Casimir inequalities for the spin-(1, ½, ½) Heisenberg chain of edge-sharing pentagons

Each cell n ∈ ℤ has spins aₙ, bₙ and cₙ of lengths 1, ½ and ½ (ħ = 1), and

H = Σₙ [2 (aₙ·bₙ₊₁ + bₙ·cₙ + cₙ·aₙ₊₁) + aₙ·bₙ].

Bound the ground-state energy per cell, e, in exact rationals by adding angular momenta.

Bounds and percentage ranges are rounded outwards (lower ends down, upper ends up), but a fraction's decimal after ≈ is rounded to the nearest. The gap and percentages come from the printed bounds.

Averaged over n, let x = ⟨aₙ·bₙ₊₁⟩, y = ⟨bₙ·cₙ⟩, z = ⟨cₙ·aₙ₊₁⟩ and u = ⟨aₙ·bₙ⟩, so that e = 2x + 2y + 2z + u. A block here is two groups of spins, with one coupling inside each and one between them. The pairs in a group of total length A add up to [A(A + 1) − Σs(s + 1)]/2, and groups of lengths A ≥ B have a scalar product in [−B(A + 1), AB]. A block's lowest level is a linear inequality on the means, and a linear program combines these.

Single bonds give x ≥ −1, y ≥ −3/4, z ≥ −1 and u ≥ −1, so e ≥ −2 − 3/2 − 2 − 1 = −13/2 = −6.5.

Blocks of three spins:
- b₂·(a₁ + a₂) ≥ −½×(2 + 1), so x + u ≥ −3/2 (the last optimum had −2).
- c₁·(b₁ + a₂) ≥ −½×(3/2 + 1), so y + z ≥ −5/4 (was −7/4).
Then e = x + (x + u) + 2(y + z) ≥ −1 − 3/2 − 5/2 = −5. An optimal point is x = −1, y = −1/4, z = −1, u = −1/2. Such blocks of four, five or six gain nothing in x, y, z and u alone.

Bring in the uncoupled p = ⟨aₙ·cₙ⟩, q = ⟨aₙ·aₙ₊₁⟩ and r = ⟨aₙ·cₙ₊₁⟩, which must cancel in the end:
- With a₁ + a₂ + c₂ of length ½, 3/2 or 5/2, 5 b₂·(a₁ + a₂ + c₂) + a₁·a₂ + a₁·c₂ + a₂·c₂ is at least −15/4 − 2 = −23/4, −25/4 − 1/2 = −27/4 or −35/4 + 2 = −27/4, so 5x + 5y + 5u + p + q + r ≥ −27/4.
- With c₁ + a₂ of length ½ or 3/2, −3 a₁·(c₁ + a₂) + 2 c₁·a₂ is at least −3/2 − 2 = −7/2 or −9/2 + 1 = −7/2, so 2z − 3p − 3q ≥ −7/2.
- a₁·c₂ ≤ ½×1, so r ≤ 1/2.
Then e = x + (1/5)(5x + 5y + 5u + p + q + r) + (y + z) + (13/15)z + (1/15)(2z − 3p − 3q) − (1/5)r ≥ −1 − 27/20 − 5/4 − 13/15 − 7/30 − 1/10 = −24/5 = −4.8. An optimal point is x = −1, y = −1/4, z = −1, u = −3/10, p = −1/10, q = 3/5, r = 1/2.

All two-group blocks of up to six among nine consecutive spins (ordered a₁, b₁, c₁, a₂, …), with 24 unknowns, give e ≥ −4.6365 from 16 inequalities, a separate certificate that is not printed. The uncoupled p, q and r were picked with hindsight, by trying subsets of the means in this program's certificate.

From above, take products of blocks in which two groups at full length are coupled to their least total spin. The projection theorem gives the moments, and a bond between blocks has their product. Periods of 1, 2 and 3 cells were searched.
- Single spins, repeated every cell: point a₁ up and b₁, c₁ down. Then x = −1/2, y = 1/4, z = −1/2 and u = −1/2, so e ≤ −2.
- Pairs, repeated every three cells: couple a₁ with b₂ to total spin ½, pointing up, so that ⟨a₁·b₂⟩ = −1, ⟨aᶻ₁⟩ = 2/3 and ⟨bᶻ₂⟩ = −1/6; likewise a₂ with b₃, pointing down; likewise a₃ with c₂, pointing up; point c₁ up and b₁, c₃ down. Then x = (−2×1 − 1/3)/3 = −7/9, y = (−1/4 + 1/36 − 1/12)/3 = −11/108, z = (−2×1/3 − 1)/3 = −5/9 and u = (−1/3 + 2×1/9)/3 = −1/27, so e ≤ −157/54 ≈ −2.9074.
- Up to five spins, repeated every cell: couple c₁ + b₃ (spin 1) with a₂ to a singlet, so that, for example, ⟨c₁·a₂⟩ = −1. Then x = −1, y = 0, z = −1 and u = 0, so e ≤ −4.

Numerically, locally translation-invariant density matrices on 9 spins certify e ≥ −4.285 (0.5 s for the best cluster tried), and a matrix-product state of bond dimension 32 certifies e ≤ −4.248 (1 s). The gap between the rational bounds −4.6365 (from all two-group blocks) and −4 is 0.6365, about 15% of |e| ≈ 4.248. By the numerical bounds, the rational lower bound's own error is 55 to 62% of that gap.

The matrix-product state has x = −0.931, y = −0.173, z = −0.947, u = −0.146, p = −0.084, q = 0.176 and r = 0.209 (uncertified). Its excess over −24/5 is the sum of each inequality's slack times its multiplier:

inequality | slack | multiplier | product
x ≥ −1 | 0.069 | 1 | 0.069
5x + 5y + 5u + p + q + r ≥ −27/4 | 0.801 | 1/5 | 0.160
y + z ≥ −5/4 | 0.130 | 1 | 0.130
z ≥ −1 | 0.053 | 13/15 | 0.046
2z − 3p − 3q ≥ −7/2 | 1.330 | 1/15 | 0.089
r ≤ 1/2 | 0.291 | 1/5 | 0.058

These products, from the rounded means, add up to 0.552.

With coupling J on the u bonds, e = 2x + 2y + 2z + Ju. Leaving out the uncoupled pairs, the inequalities above give:

J | optimal x, y, z, u | e ≥
0 to 2 | −1, −1/4, −1, −1/2 | −9/2 − (1/2)J
2 to 8 | −1/2, −1/4, −1, −1 | −7/2 − J